Extinction rate of a population with splitting and coalescence

Each site of an infinite chain is empty (0) or holds a particle (1). Strings of adjacent sites change as follows:
1 → 0 at rate 1
010 → 101 at rate 0.5
11 → 10 and 11 → 01 at rate 2 each
Bound the gap α above the empty state: the supremum of the rates at which the mean particle number decays exponentially from every finite start.

Bounds are rounded outwards (lower ones down, upper ones up). Percentages come from the printed bounds.

Let [w] count the occurrences of a pattern w, with * for any site, and let a prime denote the expected rate of change. Empty sites can be eliminated, as in [10] = [1] − [11]. Then
[1]′ = −0.5[1] − 5[11] + 0.5[111]
[11]′ = −6[11] + [1*1] − 5[111] − 0.5[1*11] − 0.5[11*1] + [1111]
[1*1]′ = 0.5[1] − [11] − 3[1*1] − 2.5[111] + [1**1] − 2[1*11] − 2[11*1] − [1111] − 0.5[1**11] + 0.5[1*111] − 0.5[11**1] + 0.5[111*1]
[111]′ = −11[111] + 0.5[1*11] + 0.5[11*1] − 5[1111] − [11*11] + [11111]

Lower bounds. These equations need not close. It is enough to find a combination F, at least a multiple of the particle number, with F′ ≤ −γF in every finite configuration; then α ≥ γ.
- F = [1] has F′ = −0.5[1] − 5[11] + 0.5[111]. On the configurations 1, 11, 101, 111, 1001, 1011, 1101, 1111, −F′/F is 0.50, 3.00, 0.50, 3.67, 0.50, 2.17, 2.17, 4.00. In general −F′ − 0.5F = 4.5[11] + 0.5[011] ≥ 0, so α ≥ 0.5.
- F = 20[1] − 12[11] − 5[1*1] + 5[111] = 8[1] + 7[01] + 5[001] has F′ = −12.5[1] − 23[11] + 3[1*1] + 27.5[111] − 5[1**1] + 18.5[1*11] + 18.5[11*1] − 32[1111] + 2.5[1**11] − 2.5[1*111] + 2.5[11**1] − 5[11*11] − 2.5[111*1] + 5[11111]. On the configurations 1, 11, 101, 111, 1001, 1011, 1101, 1111, −F′/F is 0.63, 1.71, 0.63, 1.47, 0.75, 1.02, 1.02, 1.32. In general −F′ − 0.62F = 0.04[1] + 0.06[01] + 3.6[011] + 11[0011] + 0.1[0101] + 2.5[1001] + 13.4[1100] + 2.5[00011] + 2.5[01001] ≥ 0, so α ≥ 0.62.

Upper bounds. Ending the process once its particles span more than 3 sites only speeds the decay. The shapes 1, 11, 101, 111 then have the generator G = [[−1.5,0,0.5,0], [6,−6,0,0], [2,0,−3,0], [0,6,5,−11]]. The vector f = (5, 6, 5, 6) has −Gf = (5, 6, 5, 5) ≤ 1.00f, so α ≤ 1.00. Widths 2, 4, 6, 9, 12 with f optimized give 1.50, 0.777, 0.691, 0.6719, 0.66992 (the last in 3 s).

An F with F′ ≥ −γF likewise gives α ≤ γ. Linear programs over the patterns up to each length, verified in integers, give:
length | α ≥ | α ≤ | seconds
1 | 0.500 | 5.00 | 0.2
2 | 0.500 | 1.24 | 0.2
3 | 0.630 | 0.899 | 0.2
4 | 0.651 | 0.751 | 0.2
5 | 0.6658 | 0.701 | 0.3
6 | 0.66912 | 0.683 | 0.7
8 | 0.66969 | 0.6722 | 15

So 0.66969 ≤ α ≤ 0.66992, a width of 0.034% of the upper bound. Counts of single sites reach 75% of the upper bound.